The one-dimensional soft-Coulomb model of He₂

Four electrons on a continuous line repel by w(r) = 1/√(r² + 1), in atomic units. Fixed nuclei of charges 2 and 2 at x = −0.75 and 0.75 attract each with v(x) = −2/√((x + 0.75)² + 1) − 2/√((x − 0.75)² + 1). E is the lowest triplet. Nuclear repulsion is not included.

Bounds, including those on v, orbital energies and Onsager's cost, are rounded outwards (lower ones down, upper ones up). Gaps and the percentage recovered come from the printed numbers.

Cutting the line at ±23 with Neumann conditions can only lower E, and v ≥ −0.174 outside. With one, two, three or four electrons out there, their repulsion dropped and the rest bounded as below, the energy is at least −5.884 − 0.174 = −6.058, −4.934 − 2 × 0.174 = −5.282, −2.838 − 3 × 0.174 = −3.360 or −4 × 0.174 = −0.696. So a lower bound for |x| < 23 holds on the whole line, up to −6.058.

At the nuclei, v(0.75) = −2/√3.25 − 2 = −3.109. Inside the cuts, orbitals 1 to 7 have energies of at least −2.838, −2.040, −1.369, −0.971, −0.711, −0.543, −0.426. Dropping w gives E ≥ −2 × 2.838 − 2.040 − 1.369 = −9.085.

Onsager: w is positive definite, so the four electrons with countercharges 1.4 and 1.4 at −0.75 and 0.75 have energy ≥ 0, self-terms included. In place of their repulsion, v becomes −0.6/√((x + 0.75)² + 1) − 0.6/√((x − 0.75)² + 1), at a cost of ½(4 + 1.4² + 1.4²)w(0) + 1.96w(1.5) ≤ 5.048. The new levels inside the cuts give E ≥ −2 × 0.758 − 0.390 − 0.207 − 5.048 = −7.161, recovering 64% of w's effect (about 3.01).

A preliminary trial state gives E ≤ −6.06. Bazley's inequality w ≥ P[P(w + c)⁻¹P]⁻¹P − c holds for any projection P and shift c > 0. If P keeps the orbital products with energy under the cutoff −6.06 + 6c, all others stay at or above −6.06, and a finite matrix gives the bound. Projected singly, the pairs in the orbitals (1,1,2,3), even or odd under exchange, would trade means for harmonic means:
pair | number | ⟨w⟩ | 1/⟨1/(w + 0.05)⟩ − 0.05
(1,1) even | 1 | 0.765 | 0.708
(1,2) odd | 1.5 | 0.636 − 0.115 ≈ 0.521 | 0.477
(1,2) even | 0.5 | 0.636 + 0.115 ≈ 0.751 | 0.686
(1,3) odd | 1.5 | 0.504 − 0.036 ≈ 0.468 | 0.419
(1,3) even | 0.5 | 0.504 + 0.036 ≈ 0.540 | 0.439
(2,3) odd | 1 | 0.514 − 0.108 ≈ 0.406 | 0.336
First order is about −9.085 + 0.765 + 1.5 × 0.521 + 0.5 × 0.751 + 1.5 × 0.468 + 0.5 × 0.540 + 0.406 ≈ −5.785. The cutoff −5.76 keeps 344 triplets and gives −6.091. The best trial state's main configurations in the first eight orbitals have these uncertified weights.
orbitals | energy | in that matrix's lowest state | in the best trial state
(1,1,2,3) | −2 × 2.838 − 2.040 − 1.369 = −9.085 | 0.5321 | 0.5262
(1,1,2,5) | −2 × 2.838 − 2.040 − 0.711 = −8.427 | 0.3399 | 0.3408
(1,1,3,4) | −2 × 2.838 − 1.369 − 0.971 = −8.016 | 0.0770 | 0.0798
(1,1,4,5) | −2 × 2.838 − 0.971 − 0.711 = −7.358 | 0.0157 | 0.0174
(1,1,2,7) | −2 × 2.838 − 2.040 − 0.426 = −8.142 | 0.0189 | 0.0173
(1,2,3,5) | −2.838 − 2.040 − 1.369 − 0.711 = −6.958 | 0.0094 | 0.0107
(1,2,3,3) | −2.838 − 2.040 − 2 × 1.369 = −7.616 | 0.0020 | 0.0022
all others | – | 0.0050 | 0.0056

Rayleigh–Ritz with walls at ±23 gives upper bounds, and gaps are relative to w's effect, 3.01.
c | cutoff | Neumann states | lower | upper | gap | time
0.05 | −5.76 | 344 | −6.091 | −6.071 | 0.66% | 0.59 s
0.2 | −4.86 | 1074 | −6.0808 | −6.0725 | 0.28% | 2.1 s
So −6.0808 ≤ E ≤ −6.0725. The trial state has ⟨Σw⟩ ≈ 2.62 and largest natural occupations 1.991, 0.996, 0.992, 0.010, with 2.00 and 2.00 electrons nearest to x = −0.75 and 0.75.

Moving the two nuclei gives:
distance | nuclear repulsion | that plus E
0.5 | 4w(0.5) = 3.5777 | [−2.994, −2.980]
1 | 4w(1) = 2.8284 | [−3.532, −3.519]
1.5 | 4w(1.5) = 2.218801 | [−3.8620, −3.8536]
2 | 4w(2) = 1.7889 | [−4.013, −3.999]
3 | 4w(3) = 1.2649 | [−4.067, −4.051]
The total falls at each step outwards.